Free energy of the spin-½ transverse-field Ising ferromagnet on the NbO net at T = 2

The infinite NbO net has sites A, B and C in each cell (x,y,z). The bonds are A–B, A–B(−1,−1,0), A–C, A–C(−1,0,−1), B–C(0,1,0), B–C(0,0,−1) and their translates, where a bare letter means cell 0. Each site has Pauli matrices X, Y, Z, and H is the sum of −XᵢXⱼ over bonds and −2 Zᵢ over sites. Bound f = −T ln tr e^(−H/T) per site.

Bounds are rounded outwards (lower ones down, upper ones up). Gaps and their scale Δ come from the printed numbers, and Δ is rounded up.

Cover the lattice with copies of a tile of N sites. The product of their Gibbs states gives Nf ≤ −T ln tr e^(−H_tile/T) + ⟨cut bonds⟩ (Gibbs–Bogoliubov). For a lower bound, put bonds related by H's symmetries in one class, and divide each coupling in the tile by the share of its class that the tiles keep. H is then the mean of that tiling's symmetric images, and as f is concave in H, Nf is at least the scaled tile's free energy.

The tile 1 = A, 2 = B, 3 = C has these levels.
even number of ↓: on ↑↑↑, ↑↓↓, ↓↑↓, ↓↓↑, [−6, 0, −1, −1; 0, 2, −1, −1; −1, −1, 2, 0; −1, −1, 0, 2] gives −6.250, 0.727, 2, 3.523
odd number of ↓: on ↑↑↓, ↑↓↑, ↓↑↑, ↓↓↓, [−2, 0, −1, −1; 0, −2, −1, −1; −1, −1, −2, 0; −1, −1, 0, 6] gives −3.523, −2, −0.727, 6.250
With them unrounded, the trace is e^(3.125) + e^(1.76) + e^(1) + e^(0.36) + e^(−0.36) + … ≈ 34.01, and the cut bonds average zero, so f ≤ −2.3511. Scaling 1–2, 1–3 by 3 makes the trace e^(4.0746) + e^(3.4958) + e^(1) + e^(0.42) + e^(−0.42) + … ≈ 97.11, so f ≥ −3.0506.

These are the bounds from the most compact tiles found, with times that leave out that search.
N | bonds kept | f ≥ | f ≤ | time
3 | 2 of 6 | −3.0506 | −2.3511 | 0.02 s
6 | 6 of 12 | −2.8568 | −2.4016 | 0.02 s
9 | 10 of 18 | −2.8082 | −2.4190 | 0.1 s

Now order the sites by z, then y, then x, then letter. Give each a shield, a few earlier sites, and let h be its bonds to earlier sites plus its field. By strong subadditivity, f is at least the mean over sites of ⟨h⟩ − T[S(site and shield) − S(shield)]. Each term alone is at least −T ln λmax(R), where R is e^(−h/T) traced over the site.
A has the earlier neighbours B(−1,−1,0), C(−1,0,−1), and R has eigenvalues 3.086 (×2), 4.356 (×2). Its shield then grows by B(0,−1,0), C(0,0,−1).
B has the earlier neighbours A, C(0,0,−1), and R has eigenvalues 3.086 (×2), 4.356 (×2). Its shield then grows by C(0,1,−1), C(1,1,−1).
C has the earlier neighbours A, B(0,−1,0), and R has eigenvalues 3.086 (×2), 4.356 (×2). Its shield then grows by C(−1,0,0), C(0,−1,0).
So −(2/3) ln(4.356 × 4.356 × 4.356) gives f ≥ −2.95. The Markov entropy decomposition instead minimizes that mean over density matrices that agree wherever their images under H's symmetries overlap, with shields grown to k sites. Its gap to the best tiling's f ≤ −2.4190 is given relative to Δ = 1.27, the most that the best lower bound lets f lie below −T ln 2.
k | unknown averages | f ≥ | gap/Δ | time
2 | 12 | −2.7756 | 28% | 0.2 s
3 | 96 | −2.6797 | 21% | 0.6 s
4 | 447 | −2.6477 | 18% | 3 s

These are some uncertified averages in the density matrices that attain those bounds, with a dash where none of them holds the sites.
average | k = 2 | k = 3 | k = 4
⟨XX⟩ on A, B | 0.551 | 0.524 | 0.513
⟨Z⟩ on A | 0.530 | 0.557 | 0.564
⟨XX⟩ on A, B(0,−1,0) | 0.747 | 0.511 | 0.460
⟨XX⟩ on B(−1,−1,0), B(0,−1,0) | – | 0.506 | 0.478
⟨XX⟩ on C(−1,0,−1), B(0,−1,0) | – | 0.720 | 0.517
⟨XX⟩ on B(0,−1,0), C(−1,0,0) | – | 0.716 | 0.691

With translations as the only lattice symmetry, k = 3 gives −2.7229. For comparison, the high-temperature series −T ln 2 − 3T⁻¹ + (25/6)T⁻³ is no bound. It is set beside the bounds on f here.
T | k = 3 ≥ | tiles ≤ | series
8 | −5.927 | −5.859 | −5.912
4 | −3.515 | −3.371 | −3.457
2 | −2.680 | −2.419 | −2.365
1 | −2.537 | −2.180 | 0.474
1/2 | −2.537 | −2.147 | 26.987